An interlayer exciton

The carriers' planes are d = 10 apart, so v = 1/√(r² + 100). In excitonic units the relative motion in the continuum plane has H = −½∇² + V, with V = −v. Enclose E, the lowest level with angular momentum m = 1.

Bounds are rounded outwards (lower ones down, upper ones up), and coefficients so as to lower each tangent and raise the parabola. Gaps and percentages come from the printed numbers.

On radial functions, with measure r dr, H = −½(d²/dr² + (1/r)d/dr) + 0.5/r² + V. Near 0, v ≈ 0.1 − 0.0005r², and far out v ≈ 1/r − 50/r³. Since V ≥ −1/r, the Coulomb level with no nodes, n = 3/2, gives E ≥ −1²/(2·1.5²) = −2/9. V is convex in 1/r, so it lies above its tangent at r = 8.6, −0.0436 − 0.2773/r. Hence E ≥ −0.0436 − 0.2773²/(2·1.5²) ≥ −0.0607. V is concave in r², so it lies below the parabola −0.0883 + 0.0001768r² that touches at r = 10. Its frequency is ω = √0.0003536, so E ≤ −0.0883 + 2ω ≤ −0.0506.

The positive function ψ = r (r + 8.6)^(2.838) exp(−0.33r) has
  Hψ/ψ = V − 0.05445 + 1.43154/(r + 8.6) − 2.608122/(r + 8.6)².
Interval arithmetic shows that this exceeds −0.0561 everywhere, so by Barta's theorem E does too.
Some values, each from the unrounded v:
r | r·v | V | tangent | parabola | Hψ/ψ
0.3 | 0.0300 | −0.100 | −0.968 | −0.0883 | −0.0265
1 | 0.0995 | −0.0995 | −0.321 | −0.0881 | −0.0331
3 | 0.287 | −0.0958 | −0.136 | −0.0867 | −0.0462
5 | 0.447 | −0.0894 | −0.0991 | −0.0839 | −0.0527
8 | 0.625 | −0.0781 | −0.0783 | −0.0770 | −0.0558
10 | 0.707 | −0.0707 | −0.0713 | −0.0706 | −0.0557
20 | 0.894 | −0.0447 | −0.0575 | −0.0176 | −0.0523
30 | 0.949 | −0.0316 | −0.0528 | 0.0708 | −0.0507
50 | 0.981 | −0.0196 | −0.0491 | 0.354 | −0.0504

Temple's E ≥ ⟨H⟩ − variance/(ρ − ⟨H⟩) needs a floor ρ under all but one level of m = 1. The tangent at r = 13, with n = 5/2, gives −0.02267 − 0.498²/(2·2.5²) ≥ −0.04252. That is used as ρ. The trial φ = r (1 + 0.24r)exp(−0.24r) has Hφ = r (0.1152 − 0.006912r)exp(−0.24r) + Vφ, so ⟨H⟩ ≈ 0.01440 − 0.06843 = −0.05403, the first term being kinetic, with variance 1.85e-5. Subtracting 1.85e-5/0.0115 gives E ≥ −0.0557.

Lehmann's and Ritz's bounds from r (1 + αr)exp(−αr), with a geometric sequence of α chosen afresh in each row. The moments (uncertified) are Ritz's, and the variance is that of the mixture with the highest Temple bound. Gaps are relative to the binding at the best upper bound.
functions | first α | ratio | ⟨r⟩ | ⟨v⟩ | variance | lower | upper | gap/binding | seconds, given the α
1 | 0.24 | – | 11.3 | 0.0684 | 1.9e-5 | −0.0557 | −0.0540 | 0.031 | 0.009
2 | 0.28 | 1.3 | 10.8 | 0.0697 | 1.3e-6 | −0.05443 | −0.05432 | 0.0020 | 0.1
3 | 0.33 | 1.2 | 10.5 | 0.0704 | 3.4e-7 | −0.054377 | −0.054354 | 4.2e-4 | 0.01
5 | 0.3 | 1.2 | 10.5 | 0.0703 | 3.8e-9 | −0.05435973 | −0.05435946 | 5.0e-6 | 0.02
8 | 0.2 | 1.2 | 10.5 | 0.0703 | 6.2e-12 | −0.05435951151 | −0.05435951099 | 9.6e-9 | 0.02

So −0.05435951151 ≤ E ≤ −0.05435951099. Half of the variance comes from r < 6.7 with one function, and from r < 25 with 8. Relative to the binding energy, the earlier lower bounds fall short of the best upper one by 309% (Coulomb), 12% (tangent) and 3.2% (Barta).

Some low levels:
m, level | tangent | parabola | lower | upper
0, 1 | −0.0853 | −0.0719 | −0.074423 | −0.074422
1, 1 | −0.0607 | −0.0506 | −0.054360 | −0.054359
0, 2 | −0.0607 | −0.0353 | −0.042358 | −0.042357
2, 1 | −0.04252 | −0.0353 | −0.039166 | −0.039165
1, 2 | −0.04252 | −0.0248 | −0.032479 | −0.032478
0, 3 | −0.04252 | −0.01772 | −0.026414 | −0.026411
So 2p lies at least 0.012 below 2s, with which 1/r makes it degenerate. The first two s levels' upper bounds give binding energies in the ratio 1.8, against 9 for 1/r.